Casimir inequalities for a spin-(1, 1, ½, ½) Heisenberg strip with four sites, one square and three hexagons per cell

Each cell n ∈ ℤ has spins aₙ, bₙ, cₙ and dₙ of lengths 1, 1, ½ and ½ (ħ = 1), and

H = Σₙ [aₙ·bₙ + aₙ·aₙ₊₁ + bₙ·bₙ₊₁ + bₙ·dₙ + cₙ·aₙ₊₁ + dₙ·cₙ₊₁].

Bound the ground-state energy per cell, e, in exact rationals by adding angular momenta.

Bounds and percentage ranges are rounded outwards (lower ends down, upper ends up), but a fraction's decimal after ≈ is rounded to the nearest. The gap and percentages come from the printed bounds.

Averaged over n, let x = ⟨aₙ·bₙ⟩, y = ⟨aₙ·aₙ₊₁ + bₙ·bₙ₊₁⟩/2, z = ⟨bₙ·dₙ + cₙ·aₙ₊₁⟩/2 and u = ⟨dₙ·cₙ₊₁⟩, so that e = x + 2y + 2z + u. A block here is two groups of spins, with one coupling inside each and one between them. The pairs in a group of total length A add up to [A(A + 1) − Σs(s + 1)]/2, and groups of lengths A ≥ B have a scalar product in [−B(A + 1), AB]. A block's lowest level, averaged over its images under the lattice's symmetries, is a linear inequality on the means, and a linear program combines these.

Single bonds give x ≥ −2, y ≥ −2, z ≥ −1 and u ≥ −3/4, so e ≥ −2 − 4 − 2 − 3/4 = −35/4 = −8.75.

Blocks of three spins:
- a₁·(b₁ + a₂) ≥ −1×(2 + 1), so x + y ≥ −3 (the last optimum had −4).
- a₂·(a₁ + a₃) ≥ −1×(2 + 1), so y ≥ −3/2 (was −2).
- d₁·(b₁ + c₂) ≥ −½×(3/2 + 1), so z + u ≥ −5/4 (was −7/4).
Then e = (x + y) + y + z + (z + u) ≥ −3 − 3/2 − 1 − 5/4 = −27/4 = −6.75. An optimal point is x = −3/2, y = −3/2, z = −1, u = −1/4.

Blocks of four spins:
- a₂·(a₁ + b₂ + a₃) ≥ −1×(3 + 1), so x + 2y ≥ −4 (was −9/2).
- b₁·(a₁ + d₁ + b₂) ≥ −1×(5/2 + 1), so x + y + z ≥ −7/2 (was −4).
- a₂·(a₁ + c₁ + a₃) ≥ −1×(5/2 + 1), so 2y + z ≥ −7/2 (was −4).
Then e = (1/3)(x + 2y) + (2/3)(x + y + z) + (1/3)(2y + z) + (z + u) ≥ −4/3 − 7/3 − 7/6 − 5/4 = −73/12 ≈ −6.0833. An optimal point is x = −4/3, y = −4/3, z = −5/6, u = −5/12.

Blocks of five spins:
- a₂·(a₁ + c₁ + b₂ + a₃) ≥ −1×(7/2 + 1), so x + 2y + z ≥ −9/2 (was −29/6).
Then e = (x + 2y + z) + (z + u) ≥ −9/2 − 5/4 = −23/4 = −5.75. An optimal point is x = −2, y = −1, z = −1/2, u = −3/4. Such blocks of six gain nothing in x, y, z and u alone.

All two-group blocks of up to six among nine consecutive spins (ordered a₁, b₁, c₁, d₁, a₂, …), with 20 unknowns, stay at −23/4.

From above, take products of blocks in which two groups at full length are coupled to their least total spin. The projection theorem gives the moments, and a bond between blocks has their product. Periods of 1 and 2 cells were searched.
- Single spins, repeated every two cells: point a₁, c₁, d₁, b₂ up and b₁, a₂, c₂, d₂ down. Then x = −1, y = −1, z = −1/2 and u = −1/4, so e ≤ −17/4 = −4.25.
- Pairs: nothing lower was found.
- Up to five spins: nothing lower was found.

Numerically, locally translation-invariant density matrices on 9 spins certify e ≥ −5.652 (2 s for the best cluster tried), and a matrix-product state of bond dimension 32 certifies e ≤ −5.240 (2 s). The gap between the rational bounds −23/4 and −17/4 is 1.50, about 29% of |e| ≈ 5.240. By the numerical bounds, the rational lower bound's own error is 6 to 34% of that gap.

The matrix-product state has x = −1.207, y = −1.155, z = −0.643 and u = −0.438 (uncertified). Its excess over −23/4, which includes its own error, is the sum of each inequality's slack times its multiplier:

inequality | slack | multiplier | product
x + 2y + z ≥ −9/2 | 0.340 | 1 | 0.340
z + u ≥ −5/4 | 0.169 | 1 | 0.169

These products, from the rounded means, add up to 0.509.

With coupling J on the u bonds, e = x + 2y + 2z + Ju. The inequalities above give:

J | optimal x, y, z, u | e ≥
0 to 1 | −3/2, −1, −1, −1/4 | −11/2 − (1/4)J
1 to 4 | −2, −1, −1/2, −3/4 | −5 − (3/4)J